Bounds on ground-state correlations in the Hubbard model on the chain at n = 5/6

Spin-½ electrons move on an infinite one-dimensional lattice. The bonds are j–(j+1). Each site has two bonds.

  H = −Σ_bonds t T_ij + Σ_sites U d_i,

with T_ij = Σ_σ (c†_iσ c_jσ + h.c.), n_i = n_i↑ + n_i↓ and d_i = n_i↑ n_i↓. Here t = 1 and U = 5. There are n = 5/6 electrons per site, and e is the ground-state energy per site. What can be proved about ⟨d_0⟩ and ⟨T_01⟩ and about other local means, in any ground state averaged over the translations and point symmetries of H?

Bounds and proved ranges are rounded outwards (lower ends down, upper ends up), and a tiny safety margin can shift even round values. Percentages and ratios come from the printed numbers.

Averaging also over spin rotations changes none of the means bounded here. The state's expectation values (moments) have the given density, and obey four more kinds of constraint. Minimizing and maximizing a mean over all symmetric moments that do so is a semidefinite program, whose dual certifies the range.

Positivity: ⟨O†O⟩ ≥ 0 for every O on one bond, and for all linear combinations of the following. Operators are taken from windows: those of radius 0 to 7, counted in bonds, around the site 0 hold 1, 3, 5, 7, 9, 11, 13 and 15 sites. The largest supplies c_i; b_i. That of radius 4 supplies S_i; {n_i, n_i²}; c_i c_i; c†_i c_j; c_i c_j; ñ_i c_j; S_i c_j; c†_i c_j c_j; S_i S_j; S_i c_l; ñ_i c_l. Here a pair i, j is a bond; l is two bonds from i; ñ_i = n_i − 1; b_iσ = (2n_i,−σ − 1)c_iσ; S is the spin. Adjoints and all spin components are included. Positivity is also imposed for all O on the sites 0 1 2. These involve 759 moments and give e ≥ −0.7287.

Energy: a ground state lies below every trial state. Uncorrelated sites, filled at random so as to minimize just the on-site terms, have energy 0. A Hartree–Fock state in a tripled cell (local spins up to 0.33, hardly any net spin) gives e ≤ −0.4971. Matrix-product states of bond dimension 16, 40 and 100 give e ≤ −0.6911, −0.6955 and −0.6962. So the moments' energy is held below −0.6962.

Stationarity: ⟨[H, O]⟩ = 0 for every number-conserving O. A search among O of low degree gave 16 independent equations with no new moments, raising the bound to −0.7283. An example follows. We write P_ij = c†_i↑ c†_i↓ c_j↓ c_j↑ + h.c., X_ij = Σ_σ (c†_iσ c_jσ + h.c.) n_i,−σ, Y_ij = Σ_σ (c†_iσ c_jσ + h.c.)(n_i,−σ − n_j,−σ)², S_ij = ½ c†_i σ c_j + h.c. (σ being the Pauli matrices) and R_kij = c†_k↑ c†_k↓ (c_i↓ c_j↑ + c_j↓ c_i↑) + h.c.
O = Σ_σ n_i,−σ c†_iσ c_jσ − h.c., with i = 2, j = 1, gives after merging equivalent terms
  4⟨d_1⟩ − ⟨n_1 n_2⟩ + 4⟨S_1·S_2⟩ + 2⟨P_12⟩ + 2.5⟨Y_12⟩ + ⟨X_02⟩ − 0.5⟨n_2 T_13⟩ + 2⟨S_2·S_13⟩ + ⟨R_213⟩ = 0.
From the best trial state's unrounded means these terms are about 0.220, −0.614, −1.007, 0.120, 1.566, 0.088, −0.025, −0.541 and 0.192, with sum −0.001. Without stationarity, the moments found at the lowest and highest ⟨d_0⟩ make it −0.77 and 0.69.

Stability: the state is a ground state of H − μN for some chemical potential μ, so ⟨O†[H − μN, O]⟩ ≥ 0. This is imposed for linear combinations of one-site operators from the window of radius 4. Since μ is unknown, they have to conserve N. For Hermitian O it is the sum rule ⟨[O, [H, O]]⟩ ≥ 0:
  O = d_0 gives 2⟨X_01⟩ ≥ 0;
  O = n_0 gives 2⟨T_01⟩ ≥ 0.

The table has the proved ranges as constraints are added, and then as some are weakened again.
constraints | ⟨d_0⟩ | ⟨T_01⟩ | seconds
single bonds and energy | 0.0077 to 0.1941 | 0.734 to 1.667 | <0.1
positivity and energy | 0.0276 to 0.0827 | 0.834 to 1.110 | 6
+ stationarity | 0.0439 to 0.0681 | 0.915 to 1.037 | 6
+ stability | 0.0439 to 0.0681 | 0.915 to 1.037 | 5
all four, with the mean-field ceiling −0.4971 | 0.0186 to 0.1126 | 0.590 to 1.066 | 5
no energy ceiling | 0.0000 to 0.4167 | −0.001 to 1.066 | 3
no energy ceiling and no stability | 0.0000 to 0.4167 | −1.052 to 1.066 | 4
For ⟨d_0⟩, stationarity narrows the range by 56%. With no ceiling it is 17 times as wide. For ⟨T_01⟩, stationarity narrows the range by 56%. With no ceiling it is 8.7 times as wide, and there stability cuts 50% of the range.

With all constraints, the proved ranges are these, beside uncertified values.
mean | bonds apart | proved range | best trial state | mean field
⟨d_0⟩ | 0 | 0.0439 to 0.0681 | 0.0550 | 0.0627
⟨T_01⟩ | 1 | 0.915 to 1.037 | 0.971 | 0.811
⟨T_02⟩ | 2 | 0.121 to 0.337 | 0.260 | 0.182
⟨T_03⟩ | 3 | −0.356 to −0.045 | −0.204 | −0.212
⟨T_04⟩ | 4 | −0.345 to 0.095 | −0.193 | 0.006
⟨S_0·S_1⟩ | 1 | −0.284 to −0.196 | −0.252 | −0.114
⟨S_0·S_2⟩ | 2 | −0.101 to 0.084 | 0.021 | −0.057
⟨S_0·S_3⟩ | 3 | −0.228 to 0.214 | −0.012 | 0.108
⟨S_0·S_4⟩ | 4 | −0.289 to 0.250 | −0.018 | −0.054
⟨n_0 n_1⟩ | 1 | 0.582 to 0.637 | 0.614 | 0.599
⟨n_0 n_2⟩ | 2 | 0.632 to 0.727 | 0.679 | 0.683
⟨n_0 n_3⟩ | 3 | 0.606 to 0.769 | 0.686 | 0.683
⟨n_0 n_4⟩ | 4 | 0.596 to 0.792 | 0.689 | 0.690
⟨P_01⟩ | 1 | 0.045 to 0.076 | 0.060 | 0.072
⟨P_02⟩ | 2 | −0.031 to 0.035 | 0.001 | 0.008
⟨P_03⟩ | 3 | −0.053 to 0.048 | −0.001 | 0.0003

The sign of the spin correlation is antiferromagnetic for ⟨S_0·S_1⟩, and left open for ⟨S_0·S_2⟩, ⟨S_0·S_3⟩ and ⟨S_0·S_4⟩. The ranges exclude the mean-field value of ⟨T_01⟩ and ⟨S_0·S_1⟩. The energy itself is known to 4.6% of the 0.6962 gained over the uncorrelated sites: −0.7283 ≤ e ≤ −0.6962.